A sum of squares for a p-wave superconductor on the complete bipartite graph of 2 + 3 sites

The c are fermion operators, and n = c†c. The number of particles is free. Enclose the lowest eigenvalue E₀ of
  (a) H = −n₁ − n₂ − n₃ − n₄ − n₅ + (2c₃c₁ + 2c₄c₁ + 2c₅c₁ + 2c₃c₂ + 2c₄c₂ + 2c₅c₂ − c†₁c₃ − c†₁c₄ − c†₁c₅ − c†₂c₃ − c†₂c₄ − c†₂c₅ + h.c.)
  (b) H = 2n₁ + 2n₂ + 2n₃ + 2n₄ + 2n₅ + (c₃c₁ + c₄c₁ + c₅c₁ + c₃c₂ + c₄c₂ + c₅c₂ − c†₁c₃ − c†₁c₄ − c†₁c₅ − c†₂c₃ − c†₂c₄ − c†₂c₅ + h.c.)

Bounds are rounded outwards (lower ones down, upper ones up). Unless stated otherwise, percentages come from the rounded numbers as printed.

(a) The aim is to write the energy as a constant plus squares A†A, whose means cannot be negative. H is unchanged by complex conjugation and the site permutations (3 4 5), (1 2) and (3 4). Average the ground state over the group that these generate, and write ≃ between operators that then have equal means. Then H ≃ −2n₁ − 3n₃ + 24c₃c₁ − 12c†₁c₃. Take
  A₁ = 2c₁ + 3c₂ − 4c₃ − 4c₄ − 4c₅ + 3c†₁ + 9c†₂ + 4c†₃ + 3c†₄
    A₁†A₁ = 115 − 5n₁ − 72n₂ + 7n₄ + 16n₅ + (9c₂c₁ + 20c₃c₁ + 18c₄c₁ + 12c₅c₁ + 48c₃c₂ + 45c₄c₂ + 36c₅c₂ + 4c₄c₃ + 16c₅c₃ + 12c₅c₄ − 21c†₁c₂ − 20c†₁c₃ − 17c†₁c₄ − 8c†₁c₅ − 48c†₂c₃ − 39c†₂c₄ − 12c†₂c₅ + 4c†₃c₄ + 16c†₃c₅ + 16c†₄c₅ + h.c.) ≃ 115 − 77n₁ + 23n₃ + 358c₃c₁ − 42c†₁c₂ − 288c†₁c₃ + 72c†₃c₄
  A₂ = c₁ + c₂ + c†₃ + 2c†₄
    A₂†A₂ = 5 + n₁ + n₂ − n₃ − 4n₄ + (c₃c₁ + 2c₄c₁ + c₃c₂ + 2c₄c₂ + c†₁c₂ − 2c†₃c₄ + h.c.) ≃ 5 + 2n₁ − 5n₃ + 12c₃c₁ + 2c†₁c₂ − 4c†₃c₄
Let W = A₁†A₁ + 18A₂†A₂, and compare it with the energy term by term:
operator | coefficient in W | in 24H
c†₁c₃ | −288 | −288
c₃c₁ | 358 + 18·12 = 574 | 576
n₁ | −77 + 18·2 = −41 | −48
n₃ | 23 + 18·(−5) = −67 | −72
c†₁c₂ | −42 + 18·2 = −6 | 0
c†₃c₄ | 72 + 18·(−4) = 0 | 0
1 | 115 + 18·5 = 205 | 0
So 24H ≃ W − 205 − 7n₁ − 5n₃ + 2c₃c₁ + 6c†₁c₂. As ⟨W⟩ ≥ 0 and products of n's have means in [0, 1] and the other terms in [−½, ½], E₀ ≥ (−205 − 7 − 5 − 1 − 3)/24 = −221/24 ≥ −9.2084.

For an upper bound, take the state (unnormalized; a ket lists its sites' occupations, and its own creation operators stand in the order of those sites):
  |10110⟩ − |10101⟩ + |10011⟩ − |01110⟩ + |01101⟩ − |01011⟩ − 3|11111⟩ on sites 1, 2, 3, 4 and 5, with ⟨c†₁c₃⟩ = ⟨c†₁c₄⟩ = ⟨c†₁c₅⟩ = ⟨c†₂c₃⟩ = ⟨c†₂c₄⟩ = ⟨c†₂c₅⟩ = 0, ⟨c₃c₁⟩ = ⟨c₄c₁⟩ = ⟨c₅c₁⟩ = ⟨c₃c₂⟩ = ⟨c₄c₂⟩ = ⟨c₅c₂⟩ = −1/5, ⟨n₁⟩ = ⟨n₂⟩ = 4/5, ⟨n₃⟩ = ⟨n₄⟩ = ⟨n₅⟩ = 13/15
This gives 0 from the hopping, 24·(−1/5) = −24/5 from the pairing and −2·(4/5) − 3·(13/15) = −21/5 from the site terms. So ⟨H⟩ = −9.

Hence −9.2084 ≤ E₀ ≤ −9, a gap of 4.3% of the energy that the trial state gains by hopping and pairing (4.8). Numerically (uncertified) E₀ ≈ −9.0000, so the lower bound has all of the slack. Of the unrounded lower bound's slack in the ground state, in shares rounded to add up, the squares in turn hold 11%, 0%, and the leftover terms 89%.

(b) Average as before. Then H ≃ 4n₁ + 6n₃ + 12c₃c₁ − 12c†₁c₃. Take
  A₁ = c₁ + 11c₂ − 12c₃ + 2c†₁ + 3c†₂ + 3c†₃ + 2c†₄ + 2c†₅
    A₁†A₁ = 30 − 3n₁ + 112n₂ + 135n₃ − 4n₄ − 4n₅ − (19c₂c₁ − 27c₃c₁ − 2c₄c₁ − 2c₅c₁ − 69c₃c₂ − 22c₄c₂ − 22c₅c₂ + 24c₄c₃ + 24c₅c₃ − 5c†₁c₂ + 18c†₁c₃ + 4c†₁c₄ + 4c†₁c₅ + 141c†₂c₃ + 6c†₂c₄ + 6c†₂c₅ + 6c†₃c₄ + 6c†₃c₅ + 4c†₄c₅ + h.c.) ≃ 30 + 109n₁ + 127n₃ + 288c₃c₁ + 10c†₁c₂ − 358c†₁c₃ − 32c†₃c₄
  A₂ = 2c₃ + 4c₄ − 2c†₁ − c†₂
    A₂†A₂ = 5 − 4n₁ − n₂ + 4n₃ + 16n₄ + (4c₃c₁ + 8c₄c₁ + 2c₃c₂ + 4c₄c₂ − 2c†₁c₂ + 8c†₃c₄ + h.c.) ≃ 5 − 5n₁ + 20n₃ + 36c₃c₁ − 4c†₁c₂ + 16c†₃c₄
Let W = A₁†A₁ + 2A₂†A₂:
operator | in W | in 30H
c†₁c₃ | −358 | −360
c₃c₁ | 288 + 2·36 = 360 | 360
n₁ | 109 + 2·(−5) = 99 | 120
n₃ | 127 + 2·20 = 167 | 180
c†₁c₂ | 10 + 2·(−4) = 2 | 0
c†₃c₄ | −32 + 2·16 = 0 | 0
1 | 30 + 2·5 = 40 | 0
So 30H ≃ W − 40 + 21n₁ + 13n₃ − 2c†₁c₂ − 2c†₁c₃. Thus E₀ ≥ (−40 − 1 − 1)/30 = −7/5 = −1.4.

For an upper bound, take the state:
  5|00000⟩ − |10100⟩ − |10010⟩ − |10001⟩ − |01100⟩ − |01010⟩ − |01001⟩ on sites 1, 2, 3, 4 and 5, with ⟨c†₁c₃⟩ = ⟨c†₁c₄⟩ = ⟨c†₁c₅⟩ = ⟨c†₂c₃⟩ = ⟨c†₂c₄⟩ = ⟨c†₂c₅⟩ = 0, ⟨c₃c₁⟩ = ⟨c₄c₁⟩ = ⟨c₅c₁⟩ = ⟨c₃c₂⟩ = ⟨c₄c₂⟩ = ⟨c₅c₂⟩ = −5/31, ⟨n₁⟩ = ⟨n₂⟩ = 3/31, ⟨n₃⟩ = ⟨n₄⟩ = ⟨n₅⟩ = 2/31
This gives 0 from the hopping, 12·(−5/31) = −60/31 from the pairing and 4·(3/31) + 6·(2/31) = 24/31 from the site terms. So ⟨H⟩ = −36/31 ≤ −1.1612.

Hence −1.4 ≤ E₀ ≤ −1.1612, a gap of 12% of the energy that the trial state gains by hopping and pairing (1.935). Numerically E₀ ≈ −1.1623, so the lower bound has over 99% of the slack. The squares hold 17%, 19%, and the leftover terms 64%.